Lower bounds from smaller clusters, for t π⁺ d̄ d̄

Four point charges move in continuous three-dimensional space, with H = Σ pᵢ²/2mᵢ + Σᵢ<ⱼ qᵢqⱼ/rᵢⱼ and ħ = 1. Particles 1 to 4 are t, d̄, d̄, π⁺, with charges +1, −1, −1, +1 and masses 26.58, 17.75, 17.75, 1.321 in muon masses, so that energies are in muonic hartree. Only Coulomb forces act, and nothing decays. E is the bottom of the spectrum, at zero total momentum, with identical particles symmetric in space. Labels such as 12 name groups of particles. Bound E by splitting H.

Bounds are rounded outwards (lower ones down, upper ones up), with the hydrogen molecules' inverse masses and each ν in the sums over pairs rounded down. Gaps, and percentages of them, come from the printed numbers.

If H is split into pieces, E is at least the sum of their ground energies. An attraction −g/r with kinetic energy νk²/2, where the momentum k is conjugate to the separation, has the ground energy −g²/(2ν). An isolated pair has ν = 1/mᵢ + 1/mⱼ:
attracting pairs | g | ν | energy alone
12, 13 | 1 | 1/26.58 + 1/17.75 | −5.321
24, 34 | 1 | 1/17.75 + 1/1.321 | −0.6147

Drop the repulsions (14, 23) and divide each particle's kinetic energy equally among its attractions. Rounded down, the pairs get ν₁₂ = ν₁₃ = 0.04698; ν₂₄ = ν₃₄ = 0.4066, so E ≥ −½[2 × 1/0.04698 + 2 × 1/0.4066] ≥ −23.746. Better, particle 1 gives 0.5 to 12 and 0.5 to 13; 2 gives all to 12; 3 gives all to 13; 4 gives 0.5 to 24 and 0.5 to 34. Then ν₁₂ = ν₁₃ = 0.07514; ν₂₄ = ν₃₄ = 0.3785, and E ≥ −½[2 × 1/0.07514 + 2 × 1/0.3785] ≥ −15.951.

At zero total momentum p₁ can be eliminated, and any combination Σcₙpₙ with cⱼ − cᵢ = 1 (and c₁ = 0) is conjugate to the separation of i and j. A semidefinite program picks
k₁₂ = p₂ + 0.21p₃ + 0.41p₄, ν₁₂ = 0.0892
k₁₃ = 0.21p₂ + p₃ + 0.41p₄, ν₁₃ = 0.0892
k₂₄ = −0.03p₂ + 0.01p₃ + 0.97p₄, ν₂₄ = 0.403
k₃₄ = 0.01p₂ − 0.03p₃ + 0.97p₄, ν₃₄ = 0.403
To three decimals, Σνk² is 0.094p₂² + 0.094p₃² + 0.788p₄² + 0.074p₂·p₃ + 0.073p₂·p₄ + 0.073p₃·p₄, and twice the kinetic energy is 0.094p₂² + 0.094p₃² + 0.795p₄² + 0.075p₂·p₃ + 0.075p₂·p₄ + 0.075p₃·p₄. Unrounded, the latter minus the former is positive semidefinite. So E ≥ −½[2 × 1/0.0892 + 2 × 1/0.403] ≥ −13.693.

A triple can also keep part of a repulsion. Each takes a positive part of the kinetic form, which fixes its three ν (rounded here, with their shares of the isolated values; the rest of each is spent in triples that lack that pair). Its energy is at least inf (hφ)/φ for its Hamiltonian h and any φ > 0 (Barta). Here log φ is a polynomial of 255 terms in compactified distances, and Bernstein expansions verify the infimum. With optimized shares:
123: potential −0.85/r₁₂ − 0.85/r₁₃ + 0.92/r₂₃, with ν₁₂ = 0.07801 (83%), ν₁₃ = 0.07801 (83%), ν₂₃ = 0.07784 (69%). Its pair 12 alone would have −4.631, and the triple is above −4.6902.
124 (and likewise 134): potential −0.15/r₁₂ − 0.7/r₂₄ + 0.5/r₁₄, with ν₁₂ = 0.01584 (17%), ν₂₄ = 0.30147 (37%), ν₁₄ = 0.21228 (27%). Its pair 24 alone would have −0.8127, and the triple is above −0.8364.
234: potential −0.3/r₂₄ − 0.3/r₃₄ + 0.08/r₂₃, with ν₂₄ = 0.2881 (35%), ν₃₄ = 0.2881 (35%), ν₂₃ < 0.0001. Its pair 24 alone would have −0.1562, and the triple is above −0.3848.
So E ≥ −4.6902 − 2 × 0.8364 − 0.3848 ≥ −6.748.

Alternatively, keep all six forces. At each distance R of its nuclei, a hydrogen molecule's electrons lie above the clamped curve W(R), which includes 1/R and is bounded below separately. Let −ε(s) be the resulting lower bound on the nuclear motion sk²/2 + W, so that ε(0) = 1.1746. Let 2 and 3 play the molecule's electrons, with an inverse mass of at least a = 0.05633, and keep only the relative motion of 1 and 4, whose inverse masses, rounded down, add up to ν = 0.79462. Scaling gives s = ν/a ≥ 14, and E ≥ −ε/a = −1.0118/0.05633 ≥ −17.963. Better, give a share θ of the whole potential to this molecule, with a = 0.05557, and the rest to a second, of opposite charges, in which 1 and 4 play the electrons, with inverse mass b = 0.03762. What is left lets the nuclei vibrate with s = (0.79462 − 2b)/a ≥ 12 and (0.11266 − 2a)/b ≥ 0.04. So E ≥ −1.0118θ²/a − 1.1181(1 − θ)²/b, whose maximum, near θ = 0.620, is at least −11.291. The value ε = 1.0118 isn't set by the well, but is all that is proved about W beyond R = 170.

From above, 200 correlated Gaussians give E ≤ −6.186, in ball arithmetic. Relative to that energy:
pieces | E ≥ | gap | seconds
pairs, equal shares | −23.746 | 284% | –
pairs, tuned shares | −15.951 | 158% | –
pairs, mixed momenta | −13.693 | 121% | 0.04
triples | −6.748 | 9.1% | 100
one hydrogen molecule | −17.963 | 190% | –
two hydrogen molecules | −11.291 | 83% | –
Thus −6.748 ≤ E ≤ −6.186, from the row for triples. Triples close 93% of the gap that pairs leave.

The rest is uncertified. The triples' own trial energies add up to −6.634, so up to about 20% of their gap comes from bounding them, and the rest from the splitting. With the repulsions dropped, the best triples would give about −13.4. In the Gaussian state the repulsion is 1.15 (14) and 3.28 (23), or 59% of the pairs' gap of 7.507. Each triple's mean in that state exceeds its bound. The last column is the loss, relative to |E|, of the best splitting without that triple and its copies.
triple | mean | excess, over all copies | loss without it
123 | −4.6104 | 0.0798 | 75%
124 (×2) | −0.6734 | 0.3260 | 19%
234 | −0.2289 | 0.1559 | 2.7%

The relaxations' optimal ⟨1/r⟩, beside the Gaussian state's:
pairs | coupling | pairs' optimum | triples' optimum | Gaussians
12, 13 | −1 | 11.2 | 6.2 | 7.21
14 | +1 | dropped | 0.64 | 1.15
23 | +1 | dropped | 1.4 | 3.28
24, 34 | −1 | 2.48 | 1.4 | 1.19